A one-dimensional cluster A₂BC with contact forces

The real line holds two bosons A of mass 1, one particle B of mass 3 and one particle C of mass 1. H = Σpᵢ²/2mᵢ + Σgᵢⱼδ(xᵢ − xⱼ) over six pairs (ħ = 1), where g(AA) = −1, g(AB) = 0, g(AC) = −2 and g(BC) = −1. Is A₂BC stable, and where is the bottom E of its spectrum?

Decimal bounds, including those on the margin of stability, are rounded outwards (lower ones down, upper ones up). Percentages come from the printed bounds.

A pair of reduced mass μ has the cusp exp(−κ|x|), with κ = −μg: κ(AA) = 1 × 1/2 = 1/2, κ(AB) = 0 × 3/4 = 0, κ(AC) = 2 × 1/2 = 1 and κ(BC) = 1 × 3/4 = 3/4. So A₂ is bound at −½ × 1/2 × 1 = −1/4, AC is bound at −½ × 1 × 2 = −1 and BC is bound at −½ × 3/4 × 1 = −3/8.

Hall–Post: the internal kinetic energy is the sum of the pairs' relative ones with weights (mᵢ + mⱼ)/6, and each weight divides that pair's energy. That gives E ≥ −(1/4)/(1/3) − 2 × 1/(1/3) − (3/8)/(2/3) = −117/16 = −7.3125.

Barta: E is at least the least Hψ/ψ of any positive ψ. The product ψ of the six cusps cancels every δ, and decays in each gap at the rate a = Σκ of the pairs spanning it. With vᵢ = −∂ᵢ ln ψ/mᵢ, the six orderings up to reflection have
ordering | a | v | Hψ/ψ = −Σ½mv² | probability
AABC | 3/2, 2, 11/4 | −3/2, −1/2, −1/4, 11/4 | −9/8 − 1/8 − 3/32 − 121/32 = −41/8 | 9/110
AACB | 3/2, 2, 3/4 | −3/2, −1/2, 5/4, 1/4 | −9/8 − 1/8 − 25/32 − 3/32 = −17/8 | 3/10
ABAC | 3/2, 9/4, 11/4 | −3/2, −1/4, −1/2, 11/4 | −9/8 − 3/32 − 1/8 − 121/32 = −41/8 | 4/55
ABCA | 3/2, 9/4, 3/2 | −3/2, −1/4, 3/4, 3/2 | −9/8 − 3/32 − 9/32 − 9/8 = −21/8 | 2/15
ACAB | 3/2, 9/4, 3/4 | −3/2, −3/4, 3/2, 1/4 | −9/8 − 9/32 − 9/8 − 3/32 = −21/8 | 4/15
BAAC | 3/4, 9/4, 11/4 | −1/4, −3/2, −1/2, 11/4 | −3/32 − 9/8 − 1/8 − 121/32 = −41/8 | 8/55
The least value, in AABC, ABAC and BAAC, proves E ≥ −41/8 = −5.1250. The probabilities go as 1/Πa, and averaging gives E ≤ −129/40 = −3.2250.

The v need not be a gradient. Squaring ∂ᵢ + mᵢvᵢ proves E ≥ −max Σ½mv² whenever the separation speeds of two neighbours, before and after their exchange, add up to at least −2g: 2 for AA, 0 for AB, 4 for AC and 2 for BC. The optimum rounds to this, with v reversed and negated in mirror images.
ordering | v | Σ½mv²
AABC | −1.32, −0.32, −0.2, 2.23 | 3.46885
AACB | −1.95, −0.95, 1.05, 0.62 | 3.48035
ABAC | −1.19, −0.24, −0.36, 2.29 | 3.4813
ABCA | −1.49, −0.37, 0.63, 1.98 | 3.47405
ACAB | −2.02, −0.52, 1.48, 0.36 | 3.465
BAAC | −0.28, −1.23, −0.23, 2.27 | 3.47695
In ACAB, for instance, AC has 1.5 + 2.5 = 4 with CAAB, CA has 2 + 2 = 4 with AACB and AB has −1.12 + 1.12 = 0 with ACBA. Hence E ≥ −3.4813.

For an upper bound, let the rate in a gap depend freely on the two groups that it separates: a = 1.7 for A–ABC, 1.1 for B–A₂C, 2.4 for C–A₂B, 2.3 for A₂–BC and 2.4 for AB–AC.
ordering | probability | v | Σ½mv² | contacts Σga
AABC | 0.1103 | −1.7, −0.6, −1/30, 2.4 | 4.507 | −1.7 − 2.4 = −4.1
AACB | 0.2407 | −1.7, −0.6, 1.2, 11/30 | 2.547 | −1.7 − 4.6 − 1.1 = −7.4
ABAC | 0.1057 | −1.7, −7/30, 0, 2.4 | 4.407 | −4.8
ABCA | 0.1492 | −1.7, −7/30, 0.7, 1.7 | 3.217 | −2.4 − 3.4 = −5.8
ACAB | 0.2307 | −1.7, −0.7, 1.3, 11/30 | 2.737 | −3.4 − 4.8 = −8.2
BAAC | 0.1634 | −11/30, −1.3, 0, 2.4 | 3.927 | −2.4 − 4.8 = −7.2
The unrounded entries give E ≤ −3.3453, and sums of 3, 8 and 24 such functions, with identical particles told apart and then symmetrized, give −3.3672, −3.3868 and −3.3903 (1.3 s).

Against E ≤ −3.3903, relative gaps are 116% for Hall–Post, 51% for Barta and 2.5% for the unrounded v, whose bound is −3.4740 (20 ms). Uncertified, the optimum's multipliers (and the trial state) give probability 0.207 (0.217) to ACAB, 0.182 (0.215) to AACB and 0.184 (0.167) to BAAC, the trial state's three likeliest orderings, while ⟨δ⟩ is 0.93 (0.96) for AA, 0.62 (0.68) for AB, 1.24 (1.22) for AC and 1.06 (0.95) for BC.

The same bound on the fragments gives thresholds of at least −2.8728 for B + A₂C, at least −1.5076 for A + ABC, −1 for AB + AC, −5/8 for A₂ + BC and at least −0.2501 for C + A₂B. So A₂BC is stable, by at least 0.5175, or about 15% of |E|.